A hexomino in the magnetic field B = 3

· ■ ■
■ ■ ·
■ ■ ·

These unit squares have the origin at the picture's lower left corner. Bound the lowest eigenvalue λ₁ of the continuum (−i∇ − A)², with curl A = B and hard walls.

Bounds, including that on |A|, are rounded outwards (lower ones down, upper ones up). Percentages come from the printed bounds.

The flux is 3×6/2π = 2.86 quanta. Take A = B(0.1x − 0.5y + 0.6, 0.5x − 0.1y − 0.6).

hull corner | A/B | squared
(0, 0) | (0.6, −0.6) | 0.72
(2, 0) | (0.8, 0.4) | 0.8
(3, 2) | (−0.1, 0.7) | 0.5
(3, 3) | (−0.6, 0.6) | 0.72
(1, 3) | (−0.8, −0.4) | 0.8
(0, 2) | (−0.4, −0.8) | 0.8

So |A| ≤ 0.895B, and by the triangle inequality no √λₙ moves faster than 0.895 per unit of B. If the bound so carried for level n exceeds Ritz value n − 1, Lehmann–Goerisch restores tight lower bounds below n. Each step thus spends at least one level. At B = 0, where Lehmann–Goerisch starts the chain from Liu's bound on a higher level, 4.6795 ≤ λ₁ ≤ 4.6798. Each row carries one bound to the next field, checks it against the Ritz value below it, and encloses λ₁ there.

at the old B | new B | carried bound | Ritz | λ₁
λ₂₀ ≥ 54.54 | 0.36 | (√54.54 − 0.3222)² ≥ 49.88 | λ₁₉ ≤ 49.52 | 4.688 to 4.689
λ₁₈ ≥ 49.07 | 0.5 | (√49.07 − 0.1253)² ≥ 47.33 | λ₁₇ ≤ 47.02 | 4.696 to 4.697
λ₁₇ ≥ 46.69 | 0.6 | (√46.69 − 0.0895)² ≥ 45.47 | λ₁₆ ≤ 45.25 | 4.703 to 4.704
λ₁₆ ≥ 44.89 | 0.74 | (√44.89 − 0.1253)² ≥ 43.22 | λ₁₅ ≤ 42.85 | 4.716 to 4.717
λ₁₄ ≥ 42.09 | 0.92 | (√42.09 − 0.1611)² ≥ 40.02 | λ₁₃ ≤ 39.65 | 4.736 to 4.737
λ₁₃ ≥ 39.25 | 1.24 | (√39.25 − 0.2864)² ≥ 35.74 | λ₁₂ ≤ 35.42 | 4.782 to 4.783
λ₁₂ ≥ 35.26 | 1.54 | (√35.26 − 0.2685)² ≥ 32.14 | λ₁₁ ≤ 31.91 | 4.838 to 4.839
λ₁₁ ≥ 31.70 | 1.66 | (√31.70 − 0.1074)² ≥ 30.50 | λ₁₀ ≤ 30.29 | 4.863 to 4.864
λ₁₀ ≥ 30.13 | 1.96 | (√30.13 − 0.2685)² ≥ 27.25 | λ₉ ≤ 27.08 | 4.935 to 4.936
λ₉ ≥ 26.91 | 2.02 | (√26.91 − 0.0537)² ≥ 26.35 | λ₈ ≤ 26.22 | 4.951 to 4.952
λ₈ ≥ 26.14 | 2.32 | (√26.14 − 0.2685)² ≥ 23.46 | λ₇ ≤ 23.26 | 5.037 to 5.038
λ₇ ≥ 23.20 | 2.9 | (√23.20 − 0.5191)² ≥ 18.46 | λ₆ ≤ 18.31 | 5.234 to 5.235
λ₆ ≥ 18.28 | 3 | (√18.28 − 0.0895)² ≥ 17.52 | λ₅ ≤ 16.30 | 5.27269 to 5.27294

After 13 steps with 1121 quintic functions (2.8 s), 5.27269 ≤ λ₁ ≤ 5.27294, a width of 0.042% of the magnetic shift, which is about 5.27294 − 4.6795 = 0.59344. Also 8.953 ≤ λ₂ ≤ 8.956 and 10.99 ≤ λ₃ ≤ 11.00. The Landau bound λ₁ ≥ B reaches 57% of λ₁, and the diamagnetic bound, which is the field-free 4.6795, reaches 89%. Uncertified, the field-free state has the position covariance C ≈ [0.136, 0.023; 0.023, 0.169], so its shift B² det C/tr C ≈ 0.663 in the best linear gauge is 1.12 times the true one.